Twelve s and d bosons between the U(5), O(6) and SU(3) limits: the lowest L = 4 level

In the interacting boson model of a nucleus, twelve bosons occupy one s and five d states. With n_d the number of d bosons, d̃_m = (−1)^m d_(−m) and T_k = [d† × d̃] coupled to rank k,
H = 60 n_d − Q·Q, Q = d†s + s†d̃ − 0.6 (√7/2) T₂,
in units of the quadrupole strength. Bound E, the lowest energy with angular momentum L = 4.

After allowing for any numerical error, bounds are rounded outwards (lower ones down, upper ones up), and gaps come from the printed numbers. In the pair matrices, diagonal elements are rounded down, and the others away from zero.

Q = 0.4 Q′ + 0.6 Q″ mixes generators of O(6) and SU(3), so Q·Q = 0.4 Q′·Q′ + 0.6 Q″·Q″ − 0.42 T₂·T₂. In the labels σ of O(6) and τ of O(5), Q′·Q′ = σ(σ + 4) − τ(τ + 3), while Q″·Q″ = C/2 − 3L(L + 1)/8 with the SU(3) Casimir C = λ² + μ² + λμ + 3λ + 3μ, and T₂·T₂ = [4n_d(n_d + 5) − 4τ(τ + 3) + L(L + 1)]/14. So at L = 4, H = f − 0.4 σ(σ + 4) − 0.3 C, with f = 60.6 n_d + 0.12 n_d² + 0.28 τ(τ + 3) + 5.1, and E is at least the sum of the parts' minima. This L allows τ = 2, 3, 4, 5, 6, … with n_d = τ, τ + 2, …, and f is least at n_d = 2, τ = 2. With σ ≤ 12 and C ≤ 24·27 (at λ = 24, μ = 0), E ≥ 129.58 − 76.8 − 194.4 ≥ −141.62. The first two parts both conserve τ, and together are tridiagonal in n_d, since σ(σ + 4) = 12·16 − P†P with P = d̃·d̃ − s². At τ = 2 the diagonal is (88.78, 205.02, 328.62, 459.58, 597.9, 743.58) and the off-diagonal −0.4·(√1620, √2464, √2340, √1440, √340), with no eigenvalue below 86.56. Next, τ = 3 has none below 142.91, τ = 4 none below 200.98 and τ = 5 none below 260.72, nor do the remaining τ. So E ≥ 86.56 − 194.4 ≥ −107.84.

H is also a sum over 66 pairs, once one-body terms are shared among 11 partners. On the pair states (s², d²) of spin 0, (sd, d²) of spin 2 and d² of spin 4, the pair Hamiltonian, rounded so that its lowest eigenvalues can only fall, is [−0.9091, −4.4722; −4.4722, 9.3527], [2.8518, 2.245; 2.245, 10.8827] and 10.2527, with lowest eigenvalues ≥ −2.5846, 2.2668 and 10.2527. So E ≥ 66·(−2.5846) ≥ −170.59. Fixing ⟨L·L⟩ = 20 gives −85.71. That optimum is no state, since its unrounded moments give ⟨|d†s − s†d̃|²⟩ ≈ −39 and ⟨T₃·T₃⟩ ≈ −2.7.

Squares of one-body operators can't be negative, so they can be subtracted from H first, as can any multiple of L·L − 20, which vanishes in this sector. The best choice, rounded, is O₁†·O₁ + 1.2 (L·L − 20), with O₁ = −0.4 d†s + 1.6 s†d̃ + 0.2 (√7/2) T₂. The pair matrices become [−0.691, −1.61; −1.61, 22.189], [−0.471, 1.796; 1.796, 16.689] and −0.811, with lowest eigenvalues ≥ −0.8038, −0.657 and −0.811. So E ≥ 66·(−0.811) ≥ −53.53. Unrounded, the bound is −52.35. Reoptimized, it falls to −74.79 without the squares of rank 2, while any other one kind can be left out to these digits.

The lowest L = 4 states of the three symmetry limits, and diagonalization (297 states), give upper bounds. The relaxations' moments are uncertified.
source | bound on E | ⟨n_d⟩ | ⟨n_d²⟩ | ⟨Q·Q⟩
U(5) vibrator | ≤ 26.39 | 2.00 | 4.00 | 93.62
O(6) γ-soft rotor | ≤ 135.77 | 5.46 | 32.85 | 191.93
SU(3) rotor | ≤ 226.70 | 7.80 | 63.54 | 241.13
diagonalization | ≤ 4.65 | 2.47 | 6.88 | 143.42
with squares (30 ms) | ≥ −52.35 | 0.77 | 5.78 | 98.60
pairs and L·L (20 ms) | ≥ −85.71 | 1.14 | 13.69 | 154.17
So −52.35 ≤ E ≤ 4.65, with the lower bound from the unrounded squares, which aren't printed. Relative to the quadrupole energy 143.42, the gaps are 102% for the separate Casimirs, 78% for the tridiagonal bound, 63% for pairs with ⟨L·L⟩ fixed and 40% with squares. Those last two fix only the mean of L·L, and mixing 1/30 of the true L = 24 level into the L = 0 one meets that at the energy (1/30)·676.68 + (29/30)·(−75.65) ≈ −50.57, which no positivity condition could exclude.

Two lower bounds and the upper bound, for even L up to 8:
L | tridiagonal | with squares | E ≤
0 | −220.34 | −76.12 | −75.65
2 | −166.02 | −69.04 | −37.80
4 | −107.84 | −52.35 | 4.65
6 | −45.88 | −25.95 | 52.01
8 | 19.84 | 10.12 | 104.17
E(2) − E(0) lies between 6.61 and 38.32, and the ratio [E(4) − E(0)]/[E(2) − E(0)] between 0.61 and 12.15.